Three gravitating masses, 1, 1 and 9

In the 3D continuum (ħ = 1), three particles with masses 1, 1 and 9 have
H = p₁²/2 + p₂²/2 + p₃²/18 − 1/r₁₂ − 9/r₁₃ − 9/r₂₃.
E is the bottom of the spectrum at zero total momentum, with no exchange symmetry imposed.

Final and intermediate bounds are rounded outwards (lower ones down, upper ones up), with their coefficients rounded in the safe direction and the minima after the result to the nearest. Gaps come from the printed bounds.

1. Pairs. If the momentum k is conjugate to a separation r, then ak² − g/r is a hydrogen atom, so at least −g²/(4a). A sum of such terms is at least the sum of their minima. If each particle splits its kinetic energy equally among its pairs, they get a = 1/2, 5/18, 5/18, and E ≥ −(1/(1/2) + 2·81/(5/18))/4 = −146.3.

2. Pairs at zero total momentum. Each of these momenta is conjugate to its pair's separation, and is squared using p₁ + p₂ + p₃ = 0:
k₁₂ = p₁/2 − p₂/2, k₁₂² = p₁²/2 + p₂²/2 − p₃²/4
k₁₃ = 0.93p₁ − 0.07p₃, k₁₃² = 0.93p₁² − 0.0651p₂² + 0.07p₃²
k₂₃ = 0.93p₂ − 0.07p₃, k₂₃² = −0.0651p₁² + 0.93p₂² + 0.07p₃²
The kinetic energy is at least 0.0768k₁₂² + 0.533k₁₃² + 0.533k₂₃², term by term:
p₁²: (1/2)·0.0768 + 0.93·0.533 − 0.0651·0.533 ≤ 1/2
p₂²: (1/2)·0.0768 − 0.0651·0.533 + 0.93·0.533 ≤ 1/2
p₃²: −(1/4)·0.0768 + 0.07·0.533 + 0.07·0.533 ≤ 1/18
So E ≥ −(1/0.0768 + 2·81/0.533)/4 ≥ −79.25.

3. Local energy. The positive ψ = exp(−r₁₂/2 − 8.1r₁₃ − 8.1r₂₃) cancels every 1/r, and by Barta's inequality E is at least the least value of
Hψ/ψ = −1/4 − 36.45 − 36.45 − 4.05·cos θ₁ − 4.05·cos θ₂ − 7.29·cos θ₃,
where θᵢ is the triangle's angle at i. With unit vectors eᵢ along the opposite sides, taken round the triangle, Σ wᵢ cos θᵢ = w₁w₂w₃(Σ 1/wᵢ² − |Σ eᵢ/wᵢ|²)/2. Dropping the square leaves (7.29·4.05/4.05 + 7.29·4.05/4.05 + 4.05·4.05/7.29)/2 = 8.415. So E ≥ −81.57.

4. A trial state. Any state's mean energy bounds E from above. Put r₁₂ = x + y, r₁₃ = x + z, r₂₃ = y + z, with volume r₁₂r₁₃r₂₃ dx dy dz. For the weight exp(−αx − βy − γz), let Π = αβγ. In units of 1/Π³, the overlap (the integral of 1) is 2(α + β + γ)(αβ + αγ + βγ) − 4Π, and the integral of 1/r₁₂ is 2α²β² + (α + β + γ)Π. By parts, ψ = e^(−F) has ⟨p²⟩ = ⟨∇²F⟩/2. Take ψ = exp(−r₁₂/2 − 4r₁₃ − 4r₂₃).
ψ² has (α, β, γ) = (9, 9, 16), Π = 1296 and overlap 2·34·369 − 4·1296 = 19908. 1/r₁₂ gives 2·81² + 44064 = 57186, 1/r₁₃ gives 2·144² + 44064 = 85536 and 1/r₂₃ gives 2·144² + 44064 = 85536.
Then p₁² gives (1/2)·57186 + 4·85536 = 370737, p₂² gives (1/2)·57186 + 4·85536 = 370737 and p₃² gives 4·85536 + 4·85536 = 684288. The kinetic energy is (1/2)·370737 + (1/2)·370737 + (1/18)·684288 = 408753 and the net attraction is 57186 + 9·85536 + 9·85536 = 1596834.
Multiplying the exponents by λ gives ⟨H⟩ ≤ 20.533λ² − 80.210λ. At λ ≈ 1.953, E ≤ −80.210²/(4·20.533) ≤ −78.33.

Result: −79.25 ≤ E ≤ −78.33. Relative to the trial state's total binding, 78.33, the gaps are 86.8% (equal shares), 1.2% (tuned shares) and 4.1% (local energy). A large basis gives −78.39 (uncertified), 0.86 above the lower bound and 0.06 below the upper.

In the trial state at λ = 1.953, ⟨p₁²⟩ ≈ 71.030, ⟨p₂²⟩ ≈ 71.030 and ⟨p₃²⟩ ≈ 131.10. The pair terms of step 2 then average:
12: 0.0768·38.255 − 5.6100 ≈ −2.67, against the minimum −3.26
13: 0.533·70.611 − 9·8.3912 ≈ −37.89, against the minimum −37.99
23: 0.533·70.611 − 9·8.3912 ≈ −37.89, against the minimum −37.99